Vibrational levels v = 0 to 5 of ⁹Be²⁰⁶Pb

The ³Σ⁻ state of ⁹Be²⁰⁶Pb, not rotating and with electron spin ignored, is modelled in cm⁻¹ on the whole line by

H = −4.998 d²/dx² + V, V = 7460y² + 600y³ − 800y⁴ − 600y⁵ + 200y⁶, y = 1 − e⁻ˣ < 1.

Here x = 1.6(r − 2.449) for a bond length r in Å, and the reduced mass 8.6344 u gives the kinetic coefficient K = 4.998. V was fitted to CCSD(T)/def2-TZVPP energies from 2.09 to 3.06 Å (rms error 3 cm⁻¹ about its unrounded minimum) and made to keep a single well outside that range; the rounded numbers define H.

Enclose the eigenvalues E₀ < … < E₅. Could a single Morse curve have these 6 levels? All claims are about this model, not about experiment.

Bounds, including derived ones and any figure marked "at least", are rounded outwards (lower ones down, upper ones up). Unless stated otherwise, widths and differences come from the printed numbers.

A lower bound on E₅ from a trial function needs one on E₆ first. The Morse curve M = 6850(y + 0.0007)² − 1 lies under V, since V − M ≈ 0.9966 − 9.59y + 610y² + 600y³ − 800y⁴ − 600y⁵ + 200y⁶ is never negative for y ≤ 1 (Sturm's theorem). Its levels, 370.3201(v + ½) − 4.998(v + ½)² − 1, are lower bounds by the min–max principle: E₀ ≥ 182.9, E₁ ≥ 543.2, E₂ ≥ 893.5, E₃ ≥ 1233.8, E₄ ≥ 1564.2, E₅ ≥ 1884.5 and E₆ ≥ 2194.9.

As trial functions take φ_v = exp(−(37.9 − v)x − 38.2e⁻ˣ) L_v^(75.8 − 2v)(76.4e⁻ˣ), with L a Laguerre polynomial. They are the eigenfunctions of a Morse curve close to 7293.3(y + 0.00524)², and their mean energies ε and variances σ² are rational. Kato's inequalities, ε − σ²/(β − ε) ≤ E_v ≤ ε + σ²/(ε − α) for E_(v−1) ≤ α < ε < β ≤ E_(v+1), pass each level's best bound so far to its neighbour. Going down, the first step is 1963.749 − 191.6/(2194.9 − 1963.749) for E₅. Going up from E₀ ≤ 191.65, the first step is 567.211 + 80.23/375.561 for E₁.

v | ε | σ² | lower | upper
0 | 191.640 | 45.65 | 191.51 | 191.65
1 | 567.211 | 80.23 | 566.99 | 567.43
2 | 932.288 | 73.80 | 932.07 | 932.50
3 | 1286.786 | 77.43 | 1286.56 | 1287.01
4 | 1630.629 | 114.4 | 1630.28 | 1630.97
5 | 1963.749 | 191.6 | 1962.92 | 1964.33

Lehmann's method uses all functions at once: if (H − λ)(H − 2194.9) is negative on a j-dimensional space, at least j levels lie between λ and 2194.9, and as at most 6 lie below that, E_(6−j) > λ. Take exp(−(32.9 + k)x − 38.2e⁻ˣ) for k = 0, …, N − 1, which span φ₀ to φ₅ at N = 6. With Ritz values from above, the widths, in parts per million of the fundamental (375.7 cm⁻¹), are as follows. The first row is the table above, and the others are taken before rounding. Only the first row's time includes optimizing the exponents.

functions | E₀ | E₁ | E₂ | E₃ | E₄ | E₅ | time
one each | 370 | 1200 | 1100 | 1200 | 1800 | 3800 | 500 ms
N = 6 | 0.25 | 7.2 | 54 | 160 | 430 | 1900 | 8 ms
N = 10 | <0.001 | <0.001 | <0.001 | 0.0014 | 0.18 | 56 | 10 ms
N = 14 | <0.001 | <0.001 | <0.001 | <0.001 | <0.001 | 0.023 | 20 ms

Combining the same 6 functions divides the width by 1500 for E₀, and by 2.0 for E₅. For v = 1 and 2, ε is provably below E_v (by up to 0.022), so the mean alone would have been a false upper bound. The best of these enclosures for ⁹Be²⁰⁶Pb, rounded outwards, are:

v | E_v | E_v − 2E_(v−1) + E_(v−2)
0 | [191.53670, 191.53671] | –
1 | [567.21559, 567.21560] | –
2 | [932.31034, 932.31035] | [−10.58416, −10.58412]
3 | [1286.77331, 1286.77332] | [−10.63180, −10.63176]
4 | [1630.55415, 1630.55416] | [−10.68215, −10.68211]
5 | [1963.60081, 1963.60082] | [−10.73420, −10.73416]

A Morse spectrum has equal second differences, so these levels are not one. Extrapolating it from the lowest three gives 10E₂ − 15E₁ + 6E₀ for v = 5. That lies in [1964.08960, 1964.08991], and is too high by at least 0.48 cm⁻¹.

Gaps and ratios use the printed bounds unless stated. Intermediate decimals and uncertified values are each rounded from full precision.